Do 3dδ and 4fπ cross in ON¹⁴⁺?

An electron in ℝ³ has H = −½Δ − 8/r_A − 7/r_B in atomic units, with A and B fixed R apart. In ξ = (r_A+r_B)/R and η = (r_B−r_A)/R, the level 3dδ has axial angular momentum m = 2, no node in ξ and no node in η, and 4fπ has m = 1, no node in ξ and 2 nodes in η (the names are those of the united atom). Are their energies E(R) ever equal?

Bounds are rounded outwards (lower ones down, upper ones up). The column "apart by at least" and the percentage come from the printed bounds.

3dδ starts from charge 15's 3d as −25/2 + (80/9)R². At large R, 3dδ becomes A's n = 3 parabolic state with n₁ = 0, n₂ = 0, at −32/9. There it is about −32/9 − 7/R.
4fπ starts from charge 15's 4f as −225/32 − (15/16)R². 2pπ, 3dπ and 4fπ never cross, so at large R they end at −8 (n = 2 on A), −49/8 (n = 2 on B) and −32/9 (n = 3 on A), 4fπ with parabolic numbers n₁ = 0, n₂ = 1. There it is about −32/9 − 7/R − 63/(16R²).
These series put 3dδ lower at small R and 4fπ lower at large R.

With E = −2p²/R², 2r_Ar_B(H−E) is the sum of X = −∂(ξ²−1)∂ + m²/(ξ²−1) + p²(ξ²−1) − 15Rξ on ξ > 1 and Y = −∂(1−η²)∂ + m²/(1−η²) + p²(1−η²) − Rη on |η| < 1. 3dδ pairs X's lowest eigenvalue α with Y's lowest β, and 4fπ the lowest with the third. As α + β grows with p and vanishes at the level, a level is above a trial energy exactly when its α + β > 0 there. On Laguerre and Legendre series, X and Y are diagonal plus a sum of squares. Dropping the squares beyond a cut gives exact floors under α and β, and zeroing the coefficients beyond it gives ceilings.
At R = 1.2 and p = 2.45, 3dδ has α ≤ −11.8 and β ≤ 11.1, so α + β ≤ −0.7; 4fπ has α ≥ −14.6 and β ≥ 15.2, so α + β ≥ 0.6. So 3dδ < −2(2.45/1.2)² < 4fπ.
At R = 2 and p = 3.8, 3dδ has α ≥ −16.6 and β ≥ 17.5, so α + β ≥ 0.9; 4fπ has α ≤ −21.5 and β ≤ 20.4, so α + β ≤ −1.1. So 4fπ < −2(3.8/2)² < 3dδ.
Hence they cross between 1.2 and 2. At 2, cuts at N Laguerre and L Legendre terms give:
N | L | 4fπ | 3dδ | apart by at least | time
2 | 4 | [−8.93, −7.37] | [−7.26, −6.97] | 0.11 | 9 ms
2 | 6 | [−7.74, −7.59] | [−7.00, −6.97] | 0.59 | 10 ms
3 | 8 | [−7.601, −7.600] | [−6.982, −6.981] | 0.618 | 10 ms

Bisecting [1.2, 2], with cuts that enclose each level to 1/30 of their difference before rounding:
R | 3dδ | 4fπ | lower | N, L (each the larger of the two levels')
1.5 | [−7.9307, −7.9305] | [−7.9351, −7.9349] | 4fπ | 3, 8
1.4 | [−8.17, −8.16] | [−7.96, −7.95] | 3dδ | 3, 7
1.45 | [−8.046, −8.044] | [−7.946, −7.945] | 3dδ | 3, 7
1.48 | [−7.977, −7.975] | [−7.940, −7.939] | 3dδ | 3, 7
1.49 | [−7.954, −7.953] | [−7.938, −7.937] | 3dδ | 3, 7
1.495 | [−7.9419, −7.9417] | [−7.9364, −7.9362] | 3dδ | 3, 8
1.498 | [−7.93505, −7.93504] | [−7.93549, −7.93548] | 4fπ | 4, 9
A crossing lies in [1.495, 1.498], a range of 0.20%. The product RE falls as R grows, by the virial theorem, so the energy there is between 1.498×(−7.9351)/1.495 ≥ −7.952 and 1.495×(−7.9417)/1.498 ≤ −7.925, using long cuts for 3dδ's floor at 1.498 and its ceiling at 1.495.

There, uncertified, 3dδ has kinetic energy 4.58, ⟨ξ⟩ = 1.65 and ⟨η⟩ = 0.13 in its eigenfunctions of X and Y, and 4fπ has 7.56, 1.50 and −0.01, so the slopes differ by 2.98/1.50 ≈ 2.0.

Since RE falls, on a stretch [x, y] the difference 3dδ − 4fπ is at least (y × 3dδ's floor at y − x × 4fπ's ceiling at x)/y:
on [3.65, 4], (3.65×5.86 − 4×5.28)/4 ≥ 0.0672;
on [3.24, 3.65], (3.24×6.22 − 3.65×5.44)/3.65 ≥ 0.0813;
on [2.78, 3.24], (2.78×6.71 − 3.24×5.68)/3.24 ≥ 0.0773;
on [2.35, 2.78], (2.35×7.21 − 2.78×6.03)/2.78 ≥ 0.0647;
on [2.05, 2.35], (2.05×7.54 − 2.35×6.49)/2.35 ≥ 0.0874;
on [2, 2.05], (2×7.6 − 2.05×6.91)/2.05 ≥ 0.504.
That excludes a crossing from 2 to 4.